The best order of 8 unequal ions on a ring

8 classical particles move on a circle of radius 1: 5 of kind A (charge q = 1), 1 of kind B (charge q = 4) and 2 of kind C (charge q = 9). A pair at chord distance r adds qq′/r. Find the order in the ground state, and enclose its energy E₀.

Bounds, including the cost of other orders, are rounded outwards (lower ones down, upper ones up), and the closest rival's energy down and its slack up. Percentages come from the printed bounds.

Clusters first. Each pair is best off diametrically opposite, which gives AA 10 × 0.5, AB 5 × 2, AC 10 × 4.5, BC 2 × 18, CC 1 × 40.5. So E₀ ≥ 136.5. The sum of a triple's three such pair energies has the minimum (certified as below) AAA 1.732 (×10), AAB 5.032 (×10), AAC 10.305 (×20), ABC 26.573 (×10), ACC 52.820 (×5), BCC 87.046 (×1). Each pair lies in 6 triples, and dividing the total by 6 gives E₀ ≥ 148.43. The 70 clusters of 4, divided by 15, give 158.16. The 56 clusters of 5, divided by 20, give 166.96.

In a fixed cyclic order a pair's angle θ stays between 0 and 2π, and with r = 2 sin(θ/2) its energy has a second derivative of at least (1/8)qq′. Under shifts δ with Σqδ = 0, the pairs' Taylor terms ½ × (1/8)qq′(δ − δ′)² add up to (27/16)Σqδ², as Σq = 27. So trial angles with net torques G (per radian) bound their whole order by E ≥ E_trial − Σ (4/27)G²/q. Take AAACABAC at 0, 23.9, 47.8, 103.9, 162.2, 203.9, 245.6, 303.9 degrees. For each later particle, a row gives the distance, the pair energy and the torque on that particle, each calculated from the angles.
A₁ | 0.414, 2.414782, 5.705 | 0.81, 1.234136, 1.392 | 1.575, 5.71448, 2.236 | 1.976, 0.506093, 0.04 | 1.957, 2.044303, −0.216 | 1.681, 0.594837, −0.192 | 0.94, 9.569543, −8.98
A₂ | 0.414, 2.414782, 5.705 | 1.286, 7.000757, 4.172 | 1.869, 0.535037, 0.102 | 2, 2, 0 | 1.869, 0.535037, −0.102 | 1.286, 7.000757, −4.172
A₃ | 0.94, 9.569543, 8.98 | 1.681, 0.594837, 0.192 | 1.957, 2.044303, 0.216 | 1.976, 0.506093, −0.04 | 1.575, 5.71448, −2.236
C₄ | 0.974, 9.238393, 8.282 | 1.532, 23.497331, 9.858 | 1.889, 4.763604, 0.827 | 1.97, 41.124778, −3.626
A₅ | 0.712, 5.619199, 7.377 | 1.33, 0.751619, 0.422 | 1.889, 4.763604, 0.827
B₆ | 0.712, 5.619199, 7.377 | 1.532, 23.497331, 9.858
A₇ | 0.974, 9.238393, 8.282
particle | G | slack
A₁ | 0.015 | 3.3×10⁻⁵
A₂ | 0 | 0
A₃ | −0.015 | 3.3×10⁻⁵
C₄ | 0.047 | 3.6×10⁻⁵
A₅ | −0.01 | 1.5×10⁻⁵
B₆ | 0 | 0
A₇ | 0.01 | 1.5×10⁻⁵
C₈ | −0.047 | 3.6×10⁻⁵
The rows' pair energies sum to 22.078174 + 19.48637 + 18.429256 + 78.624106 + 11.134422 + 29.11653 + 9.238393. The minimum for AAACABAC is therefore in [188.10708, 188.10726].

trial for AAACABAC | lower | upper | gap/E₀
equal spacing | 134 | 195 | 32%
equilibrium rounded to 5° | 186.7 | 188.3 | 0.85%
equilibrium rounded to 1° | 188.092 | 188.109 | 0.0090%
equilibrium rounded to 0.1° | 188.10708 | 188.10726 | 9.6×10⁻⁵%
Measured from the final upper bound, the cluster bounds leave 27%, 21%, 16% and 11%.

The closest rival, AABACAAC, taken at 0, 24.2, 63.1, 104.4, 162.4, 220.3, 246.1, 304, has the torques 0.032, −0.035, 0.018, −0.024, 0.042, 0.005, 0.021, −0.058, so it can't go below its energy less its slack, 188.1210 − 0.0006 = 188.1204. Certifying all 12 orders (up to rotation and reflection) at their equilibria, in interval arithmetic, took 0.03 s.
rank | order | spacings, each to the nearest degree | E, at least
1 | AAACABAC | 24, 24, 56, 58, 42, 42, 58, 56 | 188.10722
2 | AABACAAC | 24, 39, 41, 58, 58, 26, 58, 56 | 188.1210
3 | AAACAABC | 24, 24, 56, 56, 24, 40, 80, 56 | 188.469
4 | AABAACAC | 24, 39, 39, 24, 56, 62, 62, 56 | 188.477
5 | AAABACAC | 23, 22, 38, 41, 58, 62, 61, 55 | 188.647
6 | AAABCAAC | 23, 23, 38, 80, 58, 26, 58, 55 | 188.653
7 | AAAACABC | 23, 22, 23, 55, 59, 42, 81, 55 | 188.690
8 | AAAABCAC | 23, 21, 22, 37, 79, 62, 61, 54 | 189.27
9 | AAAAACBC | 23, 21, 21, 23, 54, 82, 82, 54 | 189.46
10 | AAABAACC | 23, 22, 37, 38, 24, 56, 105, 55 | 189.59
11 | AAAABACC | 22, 21, 22, 37, 41, 58, 105, 54 | 189.86
12 | AAAAABCC | 22, 21, 21, 21, 37, 79, 105, 54 | 190.56
The first equilibrium's energy is at most 188.10723. So 188.10722 ≤ E₀ ≤ 188.10723, and the ground state is AAACABAC. Any inequivalent order costs at least 0.013 more, about 0.0069% of E₀.